An exciton in one subband of a thick well in a magnetic field

The attraction v is the mean of 1/√(r² + z²) over a Gaussian separation z with standard deviation w = 0.25. In excitonic units the relative motion in the continuum plane has H = −½∇² + V, with V = −v + 0.125r² for equal masses and zero pseudomomentum in a field B = 1. Enclose E, the lowest level with angular momentum m = 0.

Bounds are rounded outwards (lower ones down, upper ones up), and coefficients so as to lower each tangent and raise the parabola. Gaps and percentages come from the printed numbers.

Near 0, v ≈ 3.192 ln(0.5298/r), and far out v ≈ 1/r − 0.03125/r³. Since V ≥ −1/r, the Coulomb level with no nodes, n = 1/2, gives E ≥ −1²/(2·0.5²) = −2. V is convex in 1/r, so it lies above its tangent at r = 0.35, −0.47 − 0.6884/r. Hence E ≥ −0.47 − 0.6884²/(2·0.5²) ≥ −1.418. V is concave in r², so it lies below the parabola −1.578 + 0.7479r² that touches at r = 0.9. Its frequency is ω = √1.4958, so E ≤ −1.578 + ω ≤ −0.354.

The positive function ψ = (r + 0.23)^(0.322) exp(−1.63r) has
  Hψ/ψ = V − 1.32845 + 0.115/r + 1.22486/(r + 0.23) + 0.109158/(r + 0.23)².
Interval arithmetic shows that this exceeds −1.03 everywhere, so by Barta's theorem E does too.
Some values, each from the unrounded v:
r | r·v | V | tangent | parabola | Hψ/ψ
0.02 | 0.209 | −10.5 | −34.9 | −1.58 | 0.593
0.07 | 0.461 | −6.59 | −10.3 | −1.57 | −0.978
0.2 | 0.737 | −3.68 | −3.91 | −1.55 | −0.994
0.4 | 0.881 | −2.18 | −2.19 | −1.46 | −1.00
0.5 | 0.913 | −1.80 | −1.85 | −1.39 | −1.01
0.7 | 0.949 | −1.29 | −1.45 | −1.21 | −1.02
1 | 0.972 | −0.847 | −1.16 | −0.830 | −0.993
2 | 0.992 | 0.00378 | −0.814 | 1.41 | −0.696
4 | 0.998 | 1.75 | −0.642 | 10.4 | 0.746

Temple's E ≥ ⟨H⟩ − variance/(ρ − ⟨H⟩) needs a floor ρ under all but one level of m = 0. The tangent at r = 1.4, with n = 3/2, gives 0.714 − 1.644²/(2·1.5²) ≥ 0.113. That is used as ρ. The trial φ = (1 + 2.3r)exp(−2.3r) has Hφ = (5.29 − 6.0835r)exp(−2.3r) + Vφ, so ⟨H⟩ ≈ 0.882 − 1.924 + 0.079 = −0.963, the first term being kinetic, with variance 0.152. Subtracting 0.152/1.08 gives E ≥ −1.11.

Lehmann's and Ritz's bounds from (1 + αr)exp(−αr), with a geometric sequence of α chosen afresh in each row. The moments (uncertified) are Ritz's, and the variance is that of the mixture with the highest Temple bound. Gaps are relative to the last ⟨v⟩.
functions | first α | ratio | ⟨r⟩ | ⟨v⟩ | variance | lower | upper | gap/⟨v⟩ | seconds, given the α
1 | 2.3 | – | 0.676 | 1.92 | 0.15 | −1.11 | −0.96 | 0.080 | 0.04
2 | 2 | 3 | 0.742 | 1.83 | 0.020 | −0.987 | −0.967 | 0.011 | 0.03
3 | 2 | 3 | 0.742 | 1.84 | 0.0089 | −0.9756 | −0.9680 | 0.0041 | 0.04
5 | 0.7 | 3 | 0.713 | 1.87 | 7.5e-4 | −0.97105 | −0.97038 | 3.6e-4 | 0.05
8 | 1 | 2 | 0.715 | 1.87 | 5.7e-4 | −0.97084 | −0.97038 | 2.5e-4 | 0.07
12 | 0.9 | 1.5 | 0.714 | 1.87 | 9.1e-5 | −0.970583 | −0.970499 | 4.5e-5 | 0.1
17 | 0.6 | 1.5 | 0.714 | 1.87 | 1.2e-5 | −0.970512 | −0.970500 | 6.4e-6 | 0.1

So −0.970512 ≤ E ≤ −0.970500. Half of the variance comes from r < 0.045 with one function, and from r < 2.7 with 17. Relative to ⟨v⟩, the earlier lower bounds fall short of the best upper one by 55% (Coulomb), 24% (tangent) and 3.2% (Barta).

Varying w:
w | tangent | parabola | lower | upper
0.0875 | −1.823 | −0.387 | −1.3817 | −1.3812
0.175 | −1.584 | −0.372 | −1.1191 | −1.1189
0.25 | −1.418 | −0.354 | −0.9706 | −0.9705
0.35 | −1.247 | −0.328 | −0.8269 | −0.8268
0.7 | −0.887 | −0.234 | −0.5339 | −0.5337